Ground-state energy of soft matter in 3 dimensions with the soft-core repulsion 1/(1 + (r/0.7)⁶)

Identical classical particles lie in 3 dimensions at mean density 1, with the pair energy v(r) = 1/(1 + (r/0.7)⁶). They may coincide. Bound e₀, the infimum of the energy per particle e over all periodic configurations, with any cell and any number of particles in it.

Bounds are rounded outwards (lower ones down, upper ones up). Unless stated otherwise, gaps come from the printed bounds.

Poisson summation gives, for any smooth and rapidly falling radial h,
e = [ĥ(0) − h(0)]/2 + ½ Σ n (v − h)(r) + ½ Σ m ĥ(k),
where n is the mean number of partners at distance r, m ≥ 0 is the Bragg intensity at |k| > 0 (1 for each reciprocal vector of a lattice), and transforms use exp(−2πik·x). The first term is Cohn and Kumar's bound if h ≤ v and ĥ ≥ 0. Numerically v̂(0) = 2.257, and v̂ dips to −0.046 at k = 1.21, so h = v isn't allowed. The bcc crystal has its first Bragg shell at 1.122, and putting that at the dip would take (1.122/1.21)³ = 0.80 particles per site.

The best trial crystal from a wider scan, and four of its rivals, with each pair on a site costing v(0) = 1. Both v and e use the unrounded r, and e covers all shells, with the tail bounded.
crystal | per site | first three r (n) on other sites | v(r) | e, at most
fcc | 1 | 1.122 (12), 1.587 (6), 1.944 (24) | 0.0556, 0.00730, 0.00217 | 0.40529
body-centred tetragonal (c/a = 1.4) | 1 | 1.121 (8), 1.126 (4), 1.577 (2) | 0.0561, 0.0545, 0.00760 | 0.40530
ideal hcp | 1 | 1.122 (12), 1.587 (6), 1.833 (2) | 0.0556, 0.00730, 0.00309 | 0.40532
fcc | 2 | 1.414 (24), 2 (12), 2.449 (48) | 0.0145, 0.00183, 0.000544 | 0.710
ideal hcp | 2 | 1.414 (24), 2 (12), 2.309 (4) | 0.0145, 0.00183, 0.000775 | 0.710

A certificate of degree 3. With x = 0.5πr² and y = πk²/0.5, the transform takes x, x², x³ times e⁻ˣ to 1.5 − y, 3.75 − 5y + y², 13.125 − 26.25y + 10.5y² − y³ times 0.5^(−3/2) e⁻ʸ. So
h = (0.958 − 0.434x + 0.0803x² − 0.00216x³) e⁻ˣ has
ĥ = 0.5^(−3/2) (0.579775 + 0.0892y + 0.05762y² + 0.00216y³) e⁻ʸ.
Interval arithmetic proves h ≤ v and ĥ ≥ 0. It's nearly tight at r = 1.19 (v = 0.03978, h = 0.03959) and r = 1.79 (v = 0.003564, h = 0.003471). With ĥ(0) = 1.6399 it gives e₀ ≥ 0.340.

Higher degrees, verified in the same way, with the best of five widths. Gaps are relative to the upper bound. The shells (uncertified) are the first with a weight over 0.001 in the relaxed optimum, the cheapest n, m ≥ 0 that obey Poisson's formula to that degree. No configuration need have them.
degree | x/πr² | r (n) | k (m) | lower bound | gap | seconds (for that width)
3 | 0.5 | 1.186 (16), 1.794 (11) | – | 0.3443 | 15% | 0.02
7 | 0.5 | 1.144 (13.6), 1.925 (34), 2.622 (61.9) | 1.145 (13.6) | 0.3884 | 4.2% | 0.04
15 | 0.5 | 1.142 (13.4), 1.866 (23.9), 2.216 (22.8) | 1.142 (13.4), 1.872 (25.7) | 0.3947 | 2.6% | 0.1
27 | 0.5 | 1.142 (13.4), 1.87 (24.7), 2.235 (23.3) | 1.142 (13.4), 1.87 (24.6) | 0.39672 | 2.1% | 0.2
41 | 0.5 | 1.142 (13.4), 1.87 (24.8), 2.242 (23.7) | 1.142 (13.4), 1.87 (24.8) | 0.39737 | 2.0% | 0.3
So 0.39737 ≤ e₀ ≤ 0.40529.

The gap, from unrounded values, shell by shell in the best trial state:
shell | n or m | share of gap
r = 1.122 | 12 | 5.6%
r = 1.587 | 6 | 25.3%
r = 1.944 | 24 | 1.0%
k = 1.091 | 8 | 21.6%
k = 1.26 | 6 | 33.0%
k = 1.782 | 12 | 2.2%
Farther shells supply 11.3%.

The last h also proves e₀ ≥ 0.76109ρ − 0.36372 at every density ρ.